A relativistic kinetic energy with a quadratic-plus-quartic potential on the line

(a) A particle on the line has H = √(p² + M²) + V with M = 0 and V = x⁴/4 + x²/4 (ħ = c = 1). Enclose its lowest energy E₀.
(b) As in (a), with V = 4x⁴ + x²/4.
(c) As in (a), with V = 9x⁴ + x²/4.

Bounds are rounded outwards (lower ones down, upper ones up). Gaps and percentages come from the rounded numbers as printed.

(a) As e^(−t|p|) preserves positivity, Barta's |p| ≥ (|p|φ)/φ holds for φ > 0. On the Poisson kernel b(b² + x²)^(−1), |p| acts as −∂/∂b. Take x > 0, since all terms are even.

φ = (9/4 + x²)^(−1) gives |p| ≥ (3/2 − 2x²/3)/(9/4 + x²). With U = V + (3/2 − 2x²/3)/(9/4 + x²),
  (4x² + 9)(U − 29/48) = x⁶ + 13x⁴/4 − 17x²/6 + 9/16 = (x² − 3/8)²(x² + 4) + 5x²/192 ≥ 0
so E₀ ≥ 29/48 > 0.604.

Upper bound. The state ψ = e^(−a²x²/2) has ⟨H⟩ = a/√π + 3/(16a⁴) + 1/(8a²). That is least near a = 1.14, and a = 6/5 gives E₀ ≤ 6/(5√π) + 625/6912 + 25/288 < 0.855.

So 0.604 ≤ E₀ ≤ 0.855, a gap of 30% of the height above M + min V (0.849). Numerically (uncertified) E₀ ≈ 0.8487. On the same scale the lower bound misses it by 29%, and the upper by 0.74%.

(b) φ = (1 + x²)^(−1) gives |p| ≥ (1 − x²)/(1 + x²). With U = V + (1 − x²)/(1 + x²),
  (x² + 1)(U − 5/6) = 4x⁶ + 17x⁴/4 − 19x²/12 + 1/6 = (361/96)(x² − 4/19)² + 4x⁶ + 47x⁴/96 ≥ 0
so E₀ ≥ 5/6 > 0.833.

Upper bound. The state ψ = e^(−a²x²/2) has ⟨H⟩ = a/√π + 3/a⁴ + 1/(8a²). That is least near a = 1.87, and a = 2 gives E₀ ≤ 2/√π + 3/16 + 1/32 = 7/32 + 2/√π < 1.348.

So 0.833 ≤ E₀ ≤ 1.348, a gap of 39% of the height above M + min V (1.33). Numerically (uncertified) E₀ ≈ 1.3290. On the same scale the lower bound misses it by 37%, and the upper by 1.4%.

(c) φ = (4/9 + x²)^(−1) gives |p| ≥ (2/3 − 3x²/2)/(4/9 + x²). With U = V + (2/3 − 3x²/2)/(4/9 + x²),
  (9x² + 4)(U − 19/20) = 81x⁶ + 153x⁴/4 − 421x²/20 + 11/5 = (x² − 1/6)²(81x² + 303/5) + (93/20)(x² − 1/3)² ≥ 0
so E₀ ≥ 19/20 = 0.95.

Upper bound. The state ψ = e^(−a²x²/2) has ⟨H⟩ = a/√π + 27/(4a⁴) + 1/(8a²). That is least near a = 2.19, and a = 7/3 gives E₀ ≤ 7/(3√π) + 2187/9604 + 9/392 < 1.568.

So 0.950 ≤ E₀ ≤ 1.568, a gap of 40% of the height above M + min V (1.55). Numerically (uncertified) E₀ ≈ 1.5460. On the same scale the lower bound misses it by 38%, and the upper by 1.4%.